Completing the square for Li₂H₆¹¹⁺ as a staggered trigonal dumbbell

Nucleus 1 (charge 3) is at (0,0,0.25); nucleus 2 (charge 3) is at (0,0,−0.25); nuclei 3–5 (charge 1) are at height z = 0.5, 0.3 from the z axis, at azimuths 0°, 120° and 240°; nuclei 6–8 (charge 1) are at height z = −0.5, 0.3 from the z axis, at azimuths 60°, 180° and 300°. They are held fixed. An electron in ℝ³, at distances r₁, …, r₈ from them, has H = −½Δ − 3/r₁ − 3/r₂ − 1/r₃ − … − 1/r₈ in atomic units. We bound its ground energy E from below by an inequality that holds point by point.

Bounds are rounded outwards (lower ones down, upper ones up). Gaps, and the percentages of them closed, come from the printed numbers.

For any real vector field F, ‖∇ψ + Fψ‖² ≥ 0 shows that E is at least the infimum of W = V + ½div F − ½|F|², V being H's potential. With unit vectors uᵢ pointing away from the nuclei, div uᵢ = 2/rᵢ. So F = 3u₁ + 3u₂ + u₃ + u₄ + u₅ + u₆ + u₇ + u₈ cancels V exactly, but reaches |F| = 12 far away and proves only E ≥ −72.

The point group D₃d makes the sites within {1,2} and {3–8} equivalent. The distances are
site | to 1 | to 2 | to 3 | to 4 | to 5 | to 6 | to 7 | to 8
1 | 0 | 0.5 | 0.391 | 0.391 | 0.391 | 0.808 | 0.808 | 0.808
3 | 0.391 | 0.808 | 0 | 0.520 | 0.520 | 1.04 | 1.17 | 1.04

Keep those cusps but let F = Σ fᵢuᵢ weaken with tᵢ = rᵢ/(rᵢ + 0.6). Then V + ½div F = Σ [(fᵢ − Zᵢ)/rᵢ + ½uᵢ·∇fᵢ], Zᵢ being the charges. Tuning the coefficients, and then searching among round ones nearby, gives
f₁ = 3 − 3t₁ − 1.5t₁² + 5.5t₁t₂ + 1.5t₁(t₆+t₇+t₈),
f₃ = 1 − 2t₃ − 3.5t₃² + t₃t₁ + 0.5t₃(t₄+t₅) − 0.5t₃(t₆+t₈) + 1.5t₃t₇,
and the others by symmetry. Far away every t is 1, so Σ fᵢ = 2×8.5 + 6×(−2) = 5 and W = −12.5. At some nearer points, in floating point, with W from the two rounded columns before it:
point | all tᵢ | all fᵢ | V + ½div F | ½F² | W
centroid | 0.29 0.29 0.49 0.49 0.49 0.49 0.49 0.49 | 3.12 3.12 −0.33 −0.33 −0.33 −0.33 −0.33 −0.33 | −19.404 | 0.000 | −19.404
midway 1–3 | 0.25 0.52 0.25 0.41 0.41 0.60 0.62 0.60 | 3.54 2.57 0.54 −0.05 −0.05 −0.63 −0.92 −0.63 | −14.788 | 5.872 | −20.660
midway 3–4 | 0.33 0.56 0.30 0.30 0.43 0.63 0.64 0.64 | 3.80 2.72 0.38 0.38 −0.10 −0.67 −0.90 −0.90 | −13.137 | 8.438 | −21.575
midway 1–6 | 0.40 0.25 0.53 0.53 0.56 0.40 0.48 0.48 | 2.91 3.31 −0.40 −0.40 −0.63 0.05 −0.30 −0.30 | −17.459 | 4.268 | −21.727
midway 3–6 | 0.38 0.38 0.47 0.52 0.55 0.47 0.55 0.52 | 3.30 3.30 −0.11 −0.37 −0.60 −0.11 −0.60 −0.37 | −15.633 | 6.526 | −22.159
At a nucleus W stays finite, but can depend on the direction of approach: −22.24 ± 0.33 at 1 and −19.34 ± 2.70 at 3. The lowest value that a search finds is −22.76, at the distances 0.25, 0.54, 0.62, 0.39, 0.39, 0.87, 0.73, 0.87 from the nuclei. Points prove nothing between them, so interval arithmetic covers space, up to symmetry, with about 20000 boxes, and proves W ≥ −22.8 in all of them and beyond. Hence E ≥ −22.8.

W is concave in the coefficients, so tuning them is a convex problem. The proved floors below come from unrounded coefficients, tuned with a penalty on their size and a margin far away to spare boxes; the last column is the optimum without those, on sample points and uncertified. If ten million boxes give no proof, the penalty is raised, and the table counts only the last try. Gaps are measured from the top of −21.753 ≤ E ≤ −21.742, which 17 Sturmian shells give in 2.3 s.
terms in fᵢ | coefficients | E ≥ | gap/(−E) | boxes | time | optimum
tᵢ | 2 | −28.6 | 32% | 2000 | 0.2 s | −28.5
up to tᵢ² | 4 | −23.6 | 8.5% | 100000 | 1.9 s | −23.5
up to tᵢ⁴ | 8 | −23.2 | 6.7% | 70000 | 1.0 s | −23.1
up to tᵢ², tᵢtⱼ | 12 | −22.21 | 2.2% | 1000000 | 17 s | −22.18
up to tᵢ³, tᵢtⱼ | 14 | −21.95 | 0.96% | 6000000 | 77 s | −21.94
up to tᵢ⁴, tᵢtⱼ, tᵢ²tⱼ, tᵢtⱼ² | 32 | −21.87 | 0.59% | 6000000 | 77 s | −21.76

From the optimum −23.5, two more powers of tᵢ close 23% of the gap, and the products tᵢtⱼ instead close 75%. In the second row, >99% of the optimum's Lagrange multipliers sit within 0.03 of {3–8}, where W swings over −19.15 ± 4.33 with the direction. With the products that swing is ± 1.56. Leaving out one product and its symmetric partners lowers the optimum −22.18 to −22.52 for t₁t₆ (0.808 apart), −22.39 for t₁t₂ (0.5 apart) and −22.28 for t₁t₃ (0.391 apart), but widens the fourth row's optimal gap by under a fifth for t₃t₄ (0.520 apart), t₃t₆ (1.04 apart) or t₃t₇ (1.17 apart).